Density-matrix bounds for H₂CNF as C–N–F bends, (6e, 6o)

The model geometry is planar Cs, with these bond lengths in Å: C–N 1.27; N–F 1.38; C–H1 1.09; C–H2 1.09. Angles: F–N–C 110°, H1–C–N 116°, H2–C–N 123°. Dihedral: H1–C–N–F 180°. From there the angle C–N–F is set to θ = 90°, 105°, 120°, 135°, 150°, 165° and 180°, the two arms turning rigidly in the molecular plane. At each point H is the Coulomb Hamiltonian of 6 electrons in the 6 natural orbitals of a ¹A′ CASSCF/def2-SVP solution, with 9 inner orbitals (8 a′, 1 a″) kept full. This finite model is defined by its integrals in double precision, and its lower bounds say nothing about the continuum.

Orbitals at 105° (Cs labels; main atomic weights):
1 (a′): σ(C–N); N 2p 53%, C 2p 31%
2 (a′): σ(N–F); F 2p 64%, N 2p 32%
3 (a″): π(C–N); N 2p 55%, C 2p 45%
4 (a″): π*(C–N); C 2p 54%, N 2p 43%
5 (a′): σ*(N–F); N 2p 50%, F 2p 30%
6 (a′): σ*(C–N); C 2p 30%, N 2p 27%, C 2s 23%

E(θ) is H's lowest singlet eigenvalue, in millihartree (mEh) from −192.659 hartree. The correlation energy will mean its depth below the restricted Hartree–Fock solution of H that is reached from Φ, the closed-shell determinant of these orbitals with most weight in that state. How do the lower bounds hold up along this path, and do MP2 or coupled cluster fall below them?

Energy bounds are rounded outwards (lower ones down, upper ones up), and MP2, CCSD and CCSD(T) energies towards E. The bounds' gaps, and the percentages that follow, come from the printed numbers.

⟨H⟩ is linear in the one- and two-electron density matrices (the moments), so its minimum under conditions that every state obeys is a lower bound, here certified in interval arithmetic. The minimizing moments are called the optimum. With annihilators a, occupations n = a†a and their total N, ⟨B†B⟩ ≥ 0 for any linear combination B of monomials aa (D), a†a† (Q) or a†a (G). For aaa (T1) or a†aa (T2), the three-electron terms cancel in ⟨B†B + BB†⟩ ≥ 0. The moments are spin-invariant, and obey the sum rules ⟨X(N − 6)⟩ = ⟨XS_z⟩ = 0 for X = 1 or a†a.

Full CI gives the trial state Ψ (¹A′), which is numerically exact, so the gaps below are the lower bounds' own slack.
θ | natural occupations | weight of Φ | correlation energy | E ≤
90° | 1.98 1.96 1.92 0.08 0.04 0.02 | 0.93 | 111 | −77.286
105° | 1.98 1.96 1.92 0.08 0.04 0.02 | 0.93 | 110 | −109.593
120° | 1.98 1.96 1.92 0.08 0.04 0.02 | 0.93 | 110 | −104.273
135° | 1.98 1.95 1.92 0.08 0.05 0.02 | 0.93 | 111 | −78.201
150° | 1.98 1.95 1.92 0.08 0.05 0.02 | 0.93 | 114 | −40.726
165° | 1.98 1.95 1.92 0.08 0.06 0.02 | 0.92 | 114 | −2.429
180° | 1.98 1.95 1.92 0.08 0.05 0.02 | 0.93 | 111 | 18.904

Lower bounds, with each gap as a share of the correlation energy:
θ | DQ | DQG | DQG+T1 | DQG+T1+T2
90° | −415 (304%) | −82.91 (5.1%) | −79.257 (1.8%) | −77.580 (0.26%)
105° | −427 (289%) | −115.20 (5.1%) | −111.400 (1.6%) | −109.859 (0.24%)
120° | −410 (278%) | −110.06 (5.3%) | −106.001 (1.6%) | −104.527 (0.23%)
135° | −380 (272%) | −84.36 (5.5%) | −79.925 (1.6%) | −78.460 (0.23%)
150° | −342 (264%) | −47.43 (5.9%) | −42.511 (1.6%) | −41.003 (0.24%)
165° | −303 (264%) | −9.85 (6.5%) | −4.302 (1.6%) | −2.722 (0.26%)
180° | −241 (234%) | 9.76 (8.2%) | 16.87 (1.8%) | 18.636 (0.24%)
mean seconds | 0.03 | 0.05 | 0.09 | 0.5

Next is the DQG optimum, uncertified. An eigenvalue is the least value of a condition's mean square over B with coefficients of norm 1 (– if above −10⁻⁵).
θ | DQG gap | largest difference from Ψ's occupations | T1 eigenvalue | T2 eigenvalue | gap closed by T1
90° | 5.624 | 0.0083 | −0.0047 | −0.0077 | 65%
105° | 5.607 | 0.0078 | −0.0048 | −0.0077 | 68%
120° | 5.787 | 0.0079 | −0.0053 | −0.0079 | 70%
135° | 6.159 | 0.0085 | −0.0058 | −0.0082 | 72%
150° | 6.704 | 0.0096 | −0.0063 | −0.0086 | 73%
165° | 7.421 | 0.010 | −0.0066 | −0.0087 | 75%
180° | 9.144 | 0.010 | −0.0067 | −0.0089 | 78%

At 105°, Ψ has the leading weights |222000⟩ 0.933, |220200⟩ 0.031, |202020⟩ 0.018 (digits are occupations of that point's natural orbitals, in order). The DQG optimum violates T2, for example on orbitals 2 [σ(N–F)], 3 [π(C–N)], 4 [π*(C–N)] and 5 [σ*(N–F)]. Take B₁ = a†₅↓a₄↑a₂↓ and B₂ = a†₅↓a₅↑a₃↓ (braces are anticommutators).
rounded mean of | Ψ | DQG
{B₁†, B₁} = n₂↓n₄↑(1−n₅↓) + (1−n₂↓)(1−n₄↑)n₅↓ = n₅↓ + n₂↓n₄↑ − n₂↓n₅↓ − n₄↑n₅↓ | 0.0548 | 0.0550
{B₂†, B₂} = n₃↓n₅↑(1−n₅↓) + (1−n₃↓)(1−n₅↑)n₅↓ | 0.0015 | −0.0002
{B₁†, B₂} = [(1−n₅↓) + n₅↓]a†₂↓a†₄↑a₅↑a₃↓ = a†₂↓a†₄↑a₅↑a₃↓ | 0.0051 | 0.0108
The last column's −0.0002 for B₂ is already impossible, and the cross term makes it worse. For B = B₁ − 4B₂, ⟨B†B + BB†⟩ = 0.0550 − 16×0.0002 − 8×0.0108 = −0.0346, against 0.0380 in Ψ. Alone, this 2×2 block gives E ≥ −115.07, closing 2.3% of the gap.

That optimum also violates T1, for example on orbitals 2 [σ(N–F)], 3 [π(C–N)], 4 [π*(C–N)] and 5 [σ*(N–F)]. Take B₁ = a₅↓a₅↑a₃↑ and B₂ = a₅↑a₄↓a₂↑.
rounded mean of | Ψ | DQG
{B₁†, B₁} = n₃↑n₅↑n₅↓ + (1−n₃↑)(1−n₅↑)(1−n₅↓) = 1 − n₃↑ − n₅↑ − n₅↓ + n₃↑n₅↑ + n₃↑n₅↓ + n₅↑n₅↓ | 0.0545 | 0.0571
{B₂†, B₂} = n₂↑n₄↓n₅↑ + (1−n₂↑)(1−n₄↓)(1−n₅↑) | 0.0009 | 0.0002
{B₁†, B₂} = −[n₅↑ + (1−n₅↑)]a†₃↑a†₅↓a₄↓a₂↑ = −a†₃↑a†₅↓a₄↓a₂↑ | −0.0051 | −0.0108
In the last column the cross term's size exceeds the Cauchy–Schwarz limit √(0.0571×0.0002) = 0.0034. For B = B₁ + 4B₂, ⟨B†B + BB†⟩ = 0.0571 + 16×0.0002 − 8×0.0108 = −0.0261, against 0.0281 in Ψ. Alone, this 2×2 block gives E ≥ −115.08, closing 2.1% of the gap.

At 180°, where the DQG gap is largest in mEh, Ψ has the leading weights |222000⟩ 0.926, |220200⟩ 0.032, |202020⟩ 0.021. The DQG optimum violates T1, for example on orbitals 1 [σ(C–N)], 2 [σ(N–F)], 5 [σ*(N–F)] and 6 [σ*(C–N)]. Take B₁ = a₆↑a₅↓a₁↑ and B₂ = a₆↑a₅↓a₂↑.
rounded mean of | Ψ | DQG
{B₁†, B₁} = n₁↑n₅↓n₆↑ + (1−n₁↑)(1−n₅↓)(1−n₆↑) = 1 − n₁↑ − n₅↓ − n₆↑ + n₁↑n₅↓ + n₁↑n₆↑ + n₅↓n₆↑ | 0.0038 | 0.0014
{B₂†, B₂} = n₂↑n₅↓n₆↑ + (1−n₂↑)(1−n₅↓)(1−n₆↑) | 0.0015 | −0.0003
{B₁†, B₂} = [n₅↓n₆↑ − (1−n₅↓)(1−n₆↑)]a†₁↑a₂↑ = −(1 − n₅↓ − n₆↑)a†₁↑a₂↑ | 0.0014 | 0.0028
The last column's −0.0003 for B₂ is already impossible, and the cross term makes it worse. For B = B₁ − B₂, ⟨B†B + BB†⟩ = 0.0014 − 0.0003 − 2×0.0028 = −0.0045, against 0.0025 in Ψ. Alone, this 2×2 block gives E ≥ 10.20, closing 4.8% of the gap.

That optimum also violates T2, for example on orbitals 1 [σ(C–N)], 2 [σ(N–F)] and 6 [σ*(C–N)]. Take B₁ = a†₂↓a₆↑a₁↑ and B₂ = a†₂↓a₆↑a₂↑.
rounded mean of | Ψ | DQG
{B₁†, B₁} = n₁↑(1−n₂↓)n₆↑ + (1−n₁↑)n₂↓(1−n₆↑) = n₂↓ − n₁↑n₂↓ + n₁↑n₆↑ − n₂↓n₆↑ | 0.0044 | 0.0023
{B₂†, B₂} = n₂↑(1−n₂↓)n₆↑ + (1−n₂↑)n₂↓(1−n₆↑) | 0.0012 | 0.0000
{B₁†, B₂} = [(1−n₂↓)n₆↑ − n₂↓(1−n₆↑)]a†₁↑a₂↑ = −(n₂↓ − n₆↑)a†₁↑a₂↑ | 0.0017 | 0.0031
In the last column B₂ has a mean square of about zero, which by Cauchy–Schwarz leaves no room for such a cross term. For B = B₁ − B₂, ⟨B†B + BB†⟩ = 0.0023 + 0.0000 − 2×0.0031 = −0.0039, against 0.0022 in Ψ. Alone, this 2×2 block gives E ≥ 10.04, closing 3.1% of the gap.

MP2, CCSD (iterated from the CISD amplitudes) and CCSD(T) are floating-point values for the same H, on the restricted Hartree–Fock solution that Φ relaxes to.
θ | HOMO–LUMO gap (hartree) | MP2 | CCSD | CCSD(T)
90° | 0.73 | −54.4 | −76.55 | −76.90
105° | 0.73 | −86.1 | −108.97 | −109.25
120° | 0.73 | −79.9 | −103.70 | −103.95
135° | 0.73 | −52.6 | −77.63 | −77.88
150° | 0.73 | −13.6 | −40.11 | −40.39
165° | 0.73 | 25.6 | −1.72 | −2.08
180° | 0.73 | 47.8 | 19.61 | 19.20
All the values shown lie above the upper bounds, and so above E.

One point's lower bound and another's upper bound enclose E(180°) − E(105°), which the trial energies put at 128.497.
conditions | at least | at most | width over that
DQG | 9.76 − (−109.593) = 119.353 | 18.904 − (−115.20) = 134.104 | 11%
DQG+T1 | 16.87 − (−109.593) = 126.463 | 18.904 − (−111.400) = 130.304 | 3.0%
DQG+T1+T2 | 18.636 − (−109.593) = 128.229 | 18.904 − (−109.859) = 128.763 | 0.42%
DQG+T1 proves that 105° is the lowest of these points in this orbital space, whereas DQG cannot rule out 120°.